Foreseeing from small pieces where a 2-RDM bound needs help: 8 electrons in 8 orbitals of vinyl chloride with its H4–C1–C2–Cl dihedral at 100°

Vinyl chloride (C₂H₃Cl, SMILES C=CCl, with its heavy atoms numbered from the left), turned about its C1–C2 bond so that the dihedral H4–C1–C2–Cl is 100° (from 180°). Bond lengths in Å: C1–C2 1.32; C2–Cl 1.72; C1–H5 1.08. We keep 8 electrons in 8 localized RHF/6-31G orbitals, and freeze the other 24. Filled in the mean field: 1 = σ(C1–C2), 2 = σ(C2–Cl), 3 = σ(C1–H5), 4 = π(C1–C2). Empty: 5 = π*(C1–C2), 6 = σ*(C2–Cl), 7 = σ*(C1–H5), 8 = σ*(C1–C2).

H = Σ h_pq E_pq + ½ Σ (pq|rs)(E_pq E_rs − δ_qr E_ps), where E_pq = a_p†a_q + b_p†b_q, and a and b annihilate up and down electrons. Our bounds are for this finite model, defined by these rounded integrals, with h_pq = h_qp, (pq|rs) = (qp|rs) = (rs|pq) and all others zero. Repulsion integrals under 15 were replaced by their mean field. All energies are in millihartree.
h11 = −4239, h22 = −3287, h33 = −3365, h44 = −3224, h55 = −3053, h66 = −2670, h77 = −2490, h88 = −2910, h12 = −127, h13 = −137, h16 = −45, h17 = −52, h18 = −25, h23 = −27, h24 = −116, h26 = −464, h28 = 84, h34 = 67, h35 = 19, h36 = 28, h37 = −392, h38 = −138, h45 = −12, h56 = −62, h57 = −123, h58 = −15, h67 = −63, h68 = 77, h78 = −54
(11|11) = 765, (11|22) = 378, (11|33) = 411, (11|44) = 514, (11|55) = 520, (11|66) = 430, (11|77) = 416, (11|88) = 682, (22|22) = 609, (22|33) = 227, (22|44) = 334, (22|55) = 371, (22|66) = 539, (22|77) = 222, (22|88) = 375, (33|33) = 682, (33|44) = 382, (33|55) = 384, (33|66) = 241, (33|77) = 639, (33|88) = 430, (44|44) = 452, (44|55) = 461, (44|66) = 359, (44|77) = 376, (44|88) = 497, (55|55) = 492, (55|66) = 401, (55|77) = 379, (55|88) = 521, (66|66) = 541, (66|77) = 237, (66|88) = 426, (77|77) = 649, (77|88) = 434, (88|88) = 661
(13|13) = 16, (14|14) = 61, (15|15) = 29, (16|16) = 26, (17|17) = 18, (18|18) = 143, (25|25) = 15, (26|26) = 137, (34|34) = 22, (35|35) = 23, (37|37) = 159, (38|38) = 23, (45|45) = 138, (48|48) = 29, (56|56) = 20, (57|57) = 16, (58|58) = 41, (68|68) = 25, (78|78) = 22
(11|16) = −17, (11|26) = 118, (11|28) = −24, (11|37) = 102, (11|38) = 33, (22|12) = 20, (22|16) = 31, (22|18) = −72, (22|24) = 18, (22|37) = 28, (22|38) = 20, (22|45) = −93, (22|56) = −17, (33|13) = 23, (33|17) = 26, (33|18) = 85, (33|26) = 40, (33|28) = −18, (33|35) = −19, (33|36) = −28, (33|45) = 110, (33|68) = −15, (44|26) = 82, (44|37) = 74, (44|38) = 16, (55|25) = −15, (55|26) = 92, (55|37) = 81, (55|38) = 16, (55|45) = −16, (66|12) = 17, (66|16) = 21, (66|18) = −90, (66|26) = 58, (66|37) = 34, (66|38) = 23, (66|45) = −101, (77|13) = 15, (77|17) = 20, (77|18) = 89, (77|26) = 40, (77|28) = −18, (77|35) = −17, (77|36) = −25, (77|37) = −17, (77|45) = 106, (88|16) = −15, (88|26) = 116, (88|28) = −18, (88|37) = 108, (88|38) = 23
(12|16) = 16, (13|17) = 15, (14|35) = 16, (14|58) = 46, (15|48) = 28, (16|68) = −21, (17|78) = 17, (18|26) = −40, (18|37) = 37, (18|45) = 107, (26|45) = −38, (28|68) = 16, (34|35) = 21, (34|57) = 15, (35|57) = 17, (37|45) = 34, (38|78) = 18

We want to raise a lower bound on the energy E of the lowest singlet. In a large molecule, trying every condition would be too slow. Can small pieces of it, as in the method of increments, tell us which to add? The variational 2-RDM (two-electron reduced density matrix) lower bound, or bootstrap, is a semidefinite program. Its unknowns are the one- and two-body moments (expectation values), and it minimizes ⟨H⟩ under conditions that the true state meets. The moments that it finds, the minimizer, need not be those of any state. They can be taken real, and averaged over spin rotations. We start with the sum rules ⟨N⟩ = 8, ⟨E_pq N⟩ = 8⟨E_pq⟩ and ⟨S²⟩ = 0, and with ⟨O†O⟩ ≥ 0 for every O that removes two electrons (the P condition), adds two (Q) or moves one (G). At each step we try several further conditions, and keep the cheapest that gains at least three quarters as much as the best.

For orbital 1, say, α1 = a1†a1, β1 = b1†b1, α1′ = 1 − α1, n1 = E11, m1 = 2 − n1, S1 is its spin, and z1, s1 and d1 project on zero, single and double occupation. A configuration lists the number of electrons in each orbital. The upper bound comes from a trial state, here the lowest singlet eigenvector, at −17030.110. Its main configurations, with their weights rounded down, are 22220000 90.4%, 22202000 5.0%, 20220200 0.76%, 22020020 0.76%, 12211001 0.68%, 22201100 0.36%. Numbers are computed in floating point unless they are called proved. Proved bounds are rounded outwards. Unproved energies and gains can be off by 1 in their last digit, as we round them so that they add up. Working uses the printed numbers, an expectation value given without working uses the unrounded moments, and a 0 may be a small number rounded.

We group each empty orbital with the filled one with which it has the largest exchange integral (pq|pq), which gives {1,8}, {2,6}, {3,7} and {4,5}. A piece is a few of these groups, with the other orbitals frozen at their mean-field occupations. P, Q and G are exact for two electrons or two holes, so the error starts with pairs of groups. We compare them with the lowest singlet of each such piece that has two to four empty orbitals.
piece | filled orbitals | largest integral that excites both | gap
{1,2,6,8} | σ(C1–C2) and σ(C2–Cl) | (18|26) = −40 | 0.336
{1,3,7,8} | σ(C1–C2) and σ(C1–H5) | (18|37) = 37 | 0.475
{1,4,5,8} | σ(C1–C2) and π(C1–C2) | (18|45) = 107 | 1.141
{2,3,6,7} | σ(C2–Cl) and σ(C1–H5) | none | 0.002
{2,4,5,6} | σ(C2–Cl) and π(C1–C2) | (26|45) = −38 | 0.734
{3,4,5,7} | σ(C1–H5) and π(C1–C2) | (37|45) = 34 | 1.337
If these errors simply added, the whole bound's would be 4.025.

Step 1. P, Q and G give −17038.751, which leaves a gap of 8.641. We show a few of the moments, rounded, in units of 10⁻⁴. We mostly pick ones that differ a lot from the trial state's, or that a test below depends on.
moment | meaning | trial state | minimizer
m4 | holes in π(C1–C2) | 1333 | 1557
z1 | σ(C1–C2) empty | 30 | 52
m3n6 | holes in σ(C1–H5) times electrons in σ*(C2–Cl) | 11 | 204
S1·S4 | spin correlation of σ(C1–C2) and π(C1–C2) | −39 | −50
S1·S5 | spin correlation of σ(C1–C2) and π*(C1–C2) | 17 | 32
E54² | a pair from π(C1–C2) to π*(C1–C2) | −4376 | −4566
E51E84 | electrons from σ(C1–C2) to π*(C1–C2) and from π(C1–C2) to σ*(C1–C2) | −107 | −290
Against the trial state, the minimizer changes the terms of H that move no electrons by +18.04. Among the others, it saves most on moving two electrons from σ(C1–C2) and π(C1–C2) to π*(C1–C2) and σ*(C1–C2) (−3.41), then a pair from π(C1–C2) to π*(C1–C2) (−2.61), then an electron from π*(C1–C2) to σ*(C2–Cl) (−2.14).
With K = n5 + n6 + n7 + n8 electrons excited, ⟨K(K − 1)⟩/⟨K⟩ would be 1 for double excitations alone. It is 1.08 in the trial state and 1.62 in the minimizer, whose excitations come in larger bunches.

To find the numbered tests, we scan thousands of simple inequalities at the minimizer, and pick a few that it breaks, favouring short ones with a large estimated gain.

(1) The spin of π*(C1–C2) can couple to σ(C1–C2) only while that holds one electron, and S1·S5 is −¾ in a singlet and ¼ in a triplet. So S1·S5 ≤ ¼ s1.
⟨¼ s1 − S1·S5⟩ = ¼(68) − 32 = −15, which is impossible. The trial state gives 4.5.

(2) The spin of σ(C1–C2) can't pair fully with π(C1–C2) and σ*(C1–C2) at once. They have spin j ≤ 1, and its product with a spin ½ is at least −(j + 1)/2. So S1·(S4 + S8) ≥ −s1.
⟨s1 + S1·S4 + S1·S8⟩ = 68 + (−50) + (−41) = −23, which is impossible. The trial state gives 6.2.

Erdahl's T2 condition is ⟨O†O + OO†⟩ ≥ 0 for any sum O of products of a creator followed by two annihilators. The three-body terms cancel. Braces limit O to some orbitals. Doublet or quartet limits O to that spin. We can ask that a few orbitals have a positive reduced density matrix, with only the electron numbers and spins that the other orbitals can complete. Its higher moments are new unknowns, shared with any other condition on those orbitals.
A condition's cost is its number of Lagrange multipliers: one for an equation or inequality, and r(r + 1)/2 for each spin block with r rows, which makes 6304 for P, Q and G. Its gain is the rise in the bound when we add it and solve again. Its gain in its piece is defined in the same way, for the piece made of its own orbitals, with the conditions kept so far that lie there.
condition | cost | gain in its piece | gain
quartet T2 on {1,2,6,8} | 300 | 0.321 | 0.146
quartet T2 on {1,4,5,8} | 300 | 0.925 | 0.755
quartet T2 on {3,4,5,7} | 300 | 1.303 | 0.787
density matrix of {1,3,7,8} | 945 | 0.475 | 0.694
density matrix of {2,3,6,7} | 945 | 0.002 | 0.463
density matrix of {2,4,5,6} | 945 | 0.734 | 1.048
We keep quartet T2 on {3,4,5,7}, and the gap falls to 7.854.

Step 2.
moment | meaning | trial state | minimizer
z1 | σ(C1–C2) empty | 30 | 52
m3n6 | holes in σ(C1–H5) times electrons in σ*(C2–Cl) | 11 | 200
n6n7 | electrons in σ*(C2–Cl) times electrons in σ*(C1–H5) | 9 | 193
S4·S8 | spin correlation of π(C1–C2) and σ*(C1–C2) | 17 | 29
E51E84 | electrons from σ(C1–C2) to π*(C1–C2) and from π(C1–C2) to σ*(C1–C2) | −107 | −285
⟨K(K − 1)⟩/⟨K⟩ is 1.62, against 1.08 in the trial state.

T1 is like T2, but for products of three annihilators. The negative eigenvalues of the whole T1 matrix, over spin orbitals, add up to −2735 in those units, with most weight on products of the orbitals 256 (4%), 148 (3%), 137 (3%) and 246 (3%). Those of T2 add up to −13374, led by 5†45 (2%), 5†26 (1%), 4†26 (1%) and 4†45 (1%).

(3) W = S1·S4 − 3 S1·S5 vanishes unless σ(C1–C2) has an unpaired electron. If only orbital 4 has one too, W ≥ −¾, and if only 5 has, W ≥ −¾. If both have, W is −½ in the quartet and ½ ± ½√13 in the doublets. So, rounding down, W ≥ −(11/8) s1.
⟨(11/8) s1 + S1·S4 − 3 S1·S5⟩ = (11/8)(70) + (−50) − 3(31) ≈ −47, which is impossible. The trial state gives 28.

(4) The spin of π(C1–C2) can couple to σ*(C1–C2) only while that holds one electron. So S4·S8 ≤ ¼ s8.
⟨¼ s8 − S4·S8⟩ = ¼(73) − 29 = −10.75, which is impossible. The trial state gives 4.2.

T2′ extends T2 by letting each of its two squares add its own single annihilators, on any of the same orbitals, to O.
condition | cost | gain in its piece | gain
quartet T2 on {1,2,6,8} | 300 | 0.321 | 0.127
quartet T2 on {1,3,7,8} | 300 | 0.462 | 0.045
quartet T2 on {2,3,6,7} | 300 | 0.001 | 0.050
quartet T2 on {2,4,5,6} | 300 | 0.685 | 0.583
density matrix of {1,4,5,8} | 945 | 1.141 | 1.487
density matrix of {2,4,5,6} | 945 | 0.734 | 1.075
T1 on {1,3,4,5,7,8} | 2695 | 2.152 | 1.984
T2′ on {3,4,5,7} | 2928 | 0.034 | 0.229
We keep T1 on {1,3,4,5,7,8}, and the gap falls to 5.870.

Step 3.
moment | meaning | trial state | minimizer
d8 | σ*(C1–C2) doubly occupied | 29 | 36
m3n6 | holes in σ(C1–H5) times electrons in σ*(C2–Cl) | 11 | 176
n6n7 | electrons in σ*(C2–Cl) times electrons in σ*(C1–H5) | 9 | 191
S5·S8 | spin correlation of π*(C1–C2) and σ*(C1–C2) | −40 | −50
E51E84 | electrons from σ(C1–C2) to π*(C1–C2) and from π(C1–C2) to σ*(C1–C2) | −107 | −244
⟨K(K − 1)⟩/⟨K⟩ is 1.52, against 1.08 in the trial state.

(5) The spin of σ*(C1–C2) can't pair fully with σ(C1–C2) and π*(C1–C2) at once. They have spin j ≤ 1. So S8·(S1 + S5) ≥ −s8.
⟨s8 + S1·S8 + S5·S8⟩ = 83 + (−41) + (−50) = −8, which is impossible. The trial state gives 5.2.

From here on, if no candidate gains much, we also try T2′ on one or two pieces of three groups, which we pick by an estimate on the whole molecule.
condition | cost | gain in its piece | gain
T1 on {1,2,6,8} | 220 | 0.321 | 0.265
T1 on {1,4,5,8} | 220 | 0.925 | 0.000
T1 on {2,4,5,6} | 220 | 0.685 | 0.325
quartet T2 on {1,3,7,8} | 300 | 0.462 | 0.000
density matrix of {1,4,5,8} | 945 | 1.141 | 0.674
density matrix of {3,4,5,7} | 945 | 0.034 | 0.191
T1 on {1,2,4,5,6,8} | 2695 | 2.819 | 1.458
T2′ on {2,3,6,7} | 2928 | 0.002 | 0.127
quartet T2 on {1,2,3,6,7,8} | 4095 | 0.961 | 0.252
We keep T1 on {1,2,4,5,6,8}, and the gap falls to 4.412.

Step 4.
moment | meaning | trial state | minimizer
m3n6 | holes in σ(C1–H5) times electrons in σ*(C2–Cl) | 11 | 163
n6n7 | electrons in σ*(C2–Cl) times electrons in σ*(C1–H5) | 9 | 168
E76 | an electron from σ*(C2–Cl) to σ*(C1–H5) | 64 | 120
E54² | a pair from π(C1–C2) to π*(C1–C2) | −4376 | −4510
E51E84 | electrons from σ(C1–C2) to π*(C1–C2) and from π(C1–C2) to σ*(C1–C2) | −107 | −193
Against the trial state, the minimizer changes the terms of H that move no electrons by +12.46. Among the others, it saves most on moving a pair from π(C1–C2) to π*(C1–C2) (−1.85), then two electrons from σ(C1–C2) and π(C1–C2) to π*(C1–C2) and σ*(C1–C2) (−1.68), then an electron from π*(C1–C2) to σ*(C1–H5) (−1.59).
⟨K(K − 1)⟩/⟨K⟩ is 1.41, against 1.08 in the trial state.

The negative eigenvalues of T1 add up to −1190, led by 237 (7%), 236 (7%), 457 (4%) and 347 (4%). Those of T2 add up to −5573, led by 5†45 (2%), 4†45 (2%), 7†26 (2%) and 5†37 (2%).

(6) This tests the amplitude for moving an electron from σ*(C2–Cl) to σ*(C1–H5) with the T1 operators u = a2a3a6 and v = a2a3a7, writing (u,v) for ⟨u†v + vu†⟩.
(u,u) = ⟨α2α3α6 + α2′α3′α6′⟩ = ⟨α6 + α2′α3′ − α2′α6 − α3′α6⟩ = 162 + 29 − 110 − 45 = 36
(v,v) = ⟨α2α3α7 + α2′α3′α7′⟩ = ⟨α7 + α2′α3′ − α2′α7 − α3′α7⟩ = 135 + 29 − 33 − 106 = 25
(u,v) = ⟨a7†a6 − a7†a6α2′ − a7†a6α3′⟩ = 60 − 7 − 13 = 40
For O = u − v, (O,O) = 36 + 25 − 2(40) = −19, which is impossible. The trial state gives 7.7.

condition | cost | gain in its piece | gain
T1 on {1,3,7,8} | 220 | 0.462 | 0.000
T1 on {1,4,5,8} | 220 | 0.925 | 0.000
T1 on {2,3,6,7} | 220 | 0.001 | 0.072
density matrix of {1,4,5,8} | 945 | 1.141 | 0.334
density matrix of {2,4,5,6} | 945 | 0.734 | 0.310
T2′ on {1,2,6,8} | 2928 | 0.336 | 0.000
T2′ on {3,4,5,7} | 2928 | 0.034 | 0.034
quartet T2 on {1,2,4,5,6,8} | 4095 | 0.218 | 0.502
T2′ on {1,2,3,6,7,8} | 30201 | 1.170 | 0.521
T2′ on {2,3,4,5,6,7} | 30201 | 2.282 | 1.116
We keep T2′ on {2,3,4,5,6,7}, and the gap falls to 3.296.

Step 5.
moment | meaning | trial state | minimizer
m4 | holes in π(C1–C2) | 1333 | 1417
n5 | electrons in π*(C1–C2) | 1300 | 1375
m1n6 | holes in σ(C1–C2) times electrons in σ*(C2–Cl) | 19 | 80
E54² | a pair from π(C1–C2) to π*(C1–C2) | −4376 | −4468
E51E84 | electrons from σ(C1–C2) to π*(C1–C2) and from π(C1–C2) to σ*(C1–C2) | −107 | −171
⟨K(K − 1)⟩/⟨K⟩ is 1.25, against 1.08 in the trial state.

condition | cost | gain in its piece | gain
T1 on {1,2,6,8} | 220 | 0.321 | 0.000
T1 on {2,4,5,6} | 220 | 0.685 | 0.000
density matrix of {1,3,7,8} | 945 | 0.475 | 0.025
density matrix of {1,4,5,8} | 945 | 1.141 | 0.292
density matrix of {3,4,5,7} | 945 | 0.034 | 0.005
T1 on {2,3,4,5,6,7} | 2695 | 0.001 | 0.001
T2′ on {2,3,6,7} | 2928 | 0.002 | 0.000
quartet T2 on {1,2,4,5,6,8} | 4095 | 0.218 | 0.245
T2′ on {1,2,3,6,7,8} | 30201 | 1.170 | 0.233
T2′ on {1,2,4,5,6,8} | 30201 | 0.963 | 0.829
T2′ on {1,3,4,5,7,8} | 30201 | 0.790 | 0.934
We keep T2′ on {1,3,4,5,7,8}, and the gap falls to 2.362.

At three of the five steps, a condition with the largest gain in its piece also gained most in the whole. These five additions cost 66092. Leaving out each addition in turn would lose 0.000, 0.000, 0.586, 0.735 and 0.934. So T1 on {1,3,4,5,7,8}, for one, could now be dropped. For comparison, P, Q and G would leave 2.639 with all of T1 at a cost of 15792, or 0.172 with all of T2′ at a cost of 164856.

For the conditions that we kept, the Lagrange multipliers write H as a constant plus terms with nonnegative expectation values (a sum-of-squares certificate, too long to print). Rounding them and the trial state, checking in exact arithmetic and rounding the result outwards proves −17032.472 ≤ E ≤ −17030.110.
Evaluating the certificate in the trial state shows where the remaining gap is, rounded so as to add up: 0.065 in P, 0.133 in Q, 0.897 in G, 0.427 in T1 on {1,2,4,5,6,8}, 0.366 in T2′ on {2,3,4,5,6,7} and 0.474 in T2′ on {1,3,4,5,7,8}. The other conditions have under 0.001 each.